Ten s and d bosons between the U(5) and SU(3) limits: the lowest L = 0 level

In the interacting boson model of a nucleus, ten bosons occupy one s and five d states. With n_d the number of d bosons, d̃_m = (−1)^m d_(−m) and T_k = [d† × d̃] coupled to rank k,
H = 35 n_d − Q·Q + 5 T₃·T₃, Q = d†s + s†d̃ − (√7/2) T₂,
in units of the quadrupole strength. Bound E, the lowest energy with angular momentum L = 0.

After allowing for any numerical error, bounds are rounded outwards (lower ones down, upper ones up), and gaps come from the printed numbers. In the pair matrices, diagonal elements are rounded down, and the others away from zero.

Q is a generator of SU(3), and Q·Q = C/2 − 3L(L + 1)/8, with the Casimir C = λ² + μ² + λμ + 3λ + 3μ. Also T₃·T₃ = τ(τ + 3)/2 − L(L + 1)/10, with τ the d bosons' seniority. So at L = 0, H = f − 0.5 C, with f = 35 n_d + 2.5 τ(τ + 3), and E is at least the sum of the parts' minima. This L allows τ = 0, 3, 6, 9 with n_d = τ, τ + 2, …, and f is least at n_d = 0, τ = 0. With C ≤ 20·23 (at λ = 20, μ = 0), E ≥ 0 − 230 ≥ −230.00.

H is also a sum over 45 pairs, once one-body terms are shared among 9 partners. On the pair states (s², d²) of spin 0, (sd, d²) of spin 2 and d² of spin 4, the pair Hamiltonian, rounded so that its lowest eigenvalues can only fall, is [−1.1112, −4.4722; −4.4722, −8.7778], [1.8055, 3.7417; 3.7417, 17.4722] and 8.7222, with lowest eigenvalues ≥ −10.8348, 0.9577 and 8.7222. So E ≥ 45·(−10.8348) ≥ −487.57. Fixing ⟨L·L⟩ = 0 gives −155.01. That optimum is no state, since its unrounded moments give ⟨|d†s − s†d̃|²⟩ ≈ −97 and ⟨T₃·T₃⟩ ≈ −15.

Squares of one-body operators can't be negative, so they can be subtracted from H first, as can any multiple of L·L, which vanishes in this sector. The best choice, rounded, is O₁†·O₁ + 2 T₃·T₃ + 0.968 L·L, with O₁ = −0.57 d†s + 1.16 s†d̃ + 0.3 (√7/2) T₂. The pair matrices become [−1.4722, −1.5152; −1.5152, 5.8763], [−1.1689, 3.4106; 3.4106, 17.9008] and −1.7587, with lowest eigenvalues ≥ −1.7724, −1.7606 and −1.7587. So E ≥ 45·(−1.7724) ≥ −79.76. Unrounded, the bound is −79.60. Reoptimized, it falls to −91.81 without the squares of rank 2 and −80.05 without T₃·T₃, while any other one kind can be left out to these digits.

The lowest L = 0 states of the three symmetry limits, and diagonalization (203 states), give upper bounds. The relaxations' moments are uncertified.
source | bound on E | ⟨n_d⟩ | ⟨n_d²⟩ | ⟨Q·Q⟩ | ⟨T₃·T₃⟩
U(5) vibrator | ≤ −49.99 | 0 | 0 | 50.00 | 0
O(6) γ-soft rotor | ≤ −16.86 | 4.09 | 19.64 | 160.05 | 0.00
SU(3) rotor | ≤ 20.78 | 6.32 | 42.35 | 230.00 | 5.94
diagonalization | ≤ −74.93 | 1.29 | 3.89 | 121.92 | 0.39
with squares (40 ms) | ≥ −79.60 | 1.86 | 6.31 | 144.78 | 0.00
pairs and L·L (20 ms) | ≥ −155.01 | 3.68 | 36.84 | 210.26 | −14.74
So −79.60 ≤ E ≤ −74.93, with the lower bound from the unrounded squares, which aren't printed. Relative to the quadrupole energy 121.92, the gaps are 127% for the separate Casimirs, 66% for pairs with ⟨L·L⟩ fixed and 3.8% with squares.

Two lower bounds and the upper bound, for even L up to 8:
L | Casimirs | with squares | E ≤
0 | −230.00 | −79.60 | −74.93
2 | −185.75 | −73.53 | −55.20
4 | −137.50 | −58.39 | −27.85
6 | −85.25 | −34.49 | 6.47
8 | −29.00 | −1.83 | 46.95
E(2) − E(0) lies between 1.40 and 24.40, and the ratio [E(4) − E(0)]/[E(2) − E(0)] between 0.83 and 33.63.